Bound states of a network with six attractive vertices and one lead

The wires are AB, BE, CF, FH of length 1; AC, BD, DG, EG of length 2. A half-infinite lead starts at C. A continuous ψ has the energy ∫ψ′² + Σαψ(vertex)², with α = −2 at A, D, E, F, G and H; α = 0 at B and C. Count the levels λ = −κ² below the continuum, and bound them.

Bounds on λ and κ are rounded outwards (lower ones down, upper ones up), and for the supersolution κ coth κℓ is rounded down and κ/sinh κℓ up. Percentages and factors come from the printed bounds, and are rounded up.

For given vertex values, named after the vertices, the least energy is approached with ψ linear on the wires and nearly constant on the leads:

−A²/2 + 5B²/2 + 3C²/2 − D² − E²/2 − G² − H² − 2AB − AC − BD − 2BE − 2CF − DG − EG − 2FH
= −(H + F)² + (F − C)² + (1/2)(C − A)² − (A + B)² + (7/2)(B − D/7 − 2E/7)² − (15/14)(D + 2E/15 + 7G/15)² − (23/30)(E + 13G/23)² − (12/23)G².

With five negative squares, there are exactly five negative levels.

Cutting every wire at its midpoint lowers all levels, and forcing ψ = 0 at a vertex's neighbours raises the lowest. Either way, each attractive vertex is left at the centre of a star, whose κ solves one equation.

vertex | cut star | pinned star
A, E | κ[tanh(κ/2) + tanh(κ)] = 2, κ ≤ 1.362 | κ[coth(κ) + coth(2κ)] = 2, κ ≥ 0.742
D, G | κ[2 tanh(κ)] = 2, κ ≤ 1.2 | κ[2 coth(2κ)] = 2, κ ≥ 0.957
F | κ[2 tanh(κ/2)] = 2, κ ≤ 1.544 | unbound: Σ1/ℓ = 2 ≥ 2
H | κ[tanh(κ/2)] = 2, κ ≤ 2.4 | κ[coth(κ)] = 2, κ ≥ 1.91

So −5.76 ≤ λ₁ ≤ −3.64.

For given vertex values, the least energy plus κ²∫ψ² is a quadratic form. Its matrix Q has the diagonal α + κ×(leads) + Σκ coth κℓ and the off-diagonals −κ/sinh κℓ. At κ = 2.07, (κ coth κℓ, κ/sinh κℓ) is (2.136, 0.531) for ℓ = 1; (2.071, 0.066) for ℓ = 2. Rounded down and applied to (1, 1, 1, 1, 1, 5, 1, 20), Q gives

A: 2.207×1 − 0.531×1 − 0.066×1 = 1.61
B: 6.343×1 − 0.531×(1 + 1) − 0.066×1 = 5.215
C: 6.277×1 − 0.066×1 − 0.531×5 = 3.556
D: 2.142×1 − 0.066×(1 + 1) = 2.01
E: 2.207×1 − 0.531×1 − 0.066×1 = 1.61
F: 2.272×5 − 0.531×(1 + 20) = 0.209
G: 2.142×1 − 0.066×(1 + 1) = 2.01
H: 0.136×20 − 0.531×5 = 0.065

Such a positive vector with no negative row (a supersolution) makes Q positive semidefinite, so λ₁ ≥ −4.2849. In general Q has one negative pivot for each level below −κ². Take the pivots from A to H.

At κ = 2.061 they are 2.19, 6.19, 6.25, 2.12, 2.15, 2.21, 2.12, 0.00028, and at 2.06 the negative one is H's −0.00087, so −4.2478 ≤ λ₁ ≤ −4.2436.
At κ = 1.16 they are 0.595, 2.92, 3.63, 0.347, 0.358, 0.645, 0.0042, −1.73, and at 1.159 the negative ones are G's −0.0014 and H's −1.2, so −1.3456 ≤ λ₂ ≤ −1.3432.
At κ = 0.971 they are 0.308, 1.21, 2.50, −0.057, 0.611, 0.358, −0.080, 0.042, and at 0.97 the negative ones are D's −0.061, G's −0.11 and H's −0.58, so −0.9429 ≤ λ₃ ≤ −0.9409.
At κ = 0.864 they are 0.158, −1.58, 4.39, −0.125, 0.501, 0.206, −0.038, 0.841, and at 0.863 the negative ones are B's −1.6, D's −0.13, G's −0.050 and H's −0.29, so −0.7465 ≤ λ₄ ≤ −0.7447.
At κ = 0.549 they are −0.215, 7.09, 2.65, −0.655, −0.359, −0.122, 0.116, 0.119, and at 0.548 the negative ones are A's −0.22, D's −0.66, E's −0.36, F's −0.12 and H's −0.014, so −0.3015 ≤ λ₅ ≤ −0.3003.

Against those upper bounds, κ² of the deepest cut stars overstates the binding energies by at most 36%, 78%, 98%, a factor of 2.5 and a factor of 4.8, and the supersolution, with κ set just above the numerical ground state's, overstates the first by at most 0.98%.

With R the inverse of the zero-energy form's matrix, changing one α by −1/Rᵥᵥ makes that form singular, and a level passes through zero.

vertex | α | Rᵥᵥ | the count becomes
A | −2 | −11/12 | 4 for α ≥ −10/11 ≈ −0.909
B | 0 | 1/12 | 6 for α < −12
C | 0 | 13/12 | 6 for α < −12/13 ≈ −0.923
D | −2 | −5/4 | 4 for α ≥ −6/5
E | −2 | −23/12 | 4 for α ≥ −34/23 ≈ −1.48
F | −2 | 25/12 | 6 for α < −62/25 ≈ −2.48
G | −2 | −23/12 | 4 for α ≥ −34/23 ≈ −1.48
H | −2 | 13/12 | 6 for α < −38/13 ≈ −2.92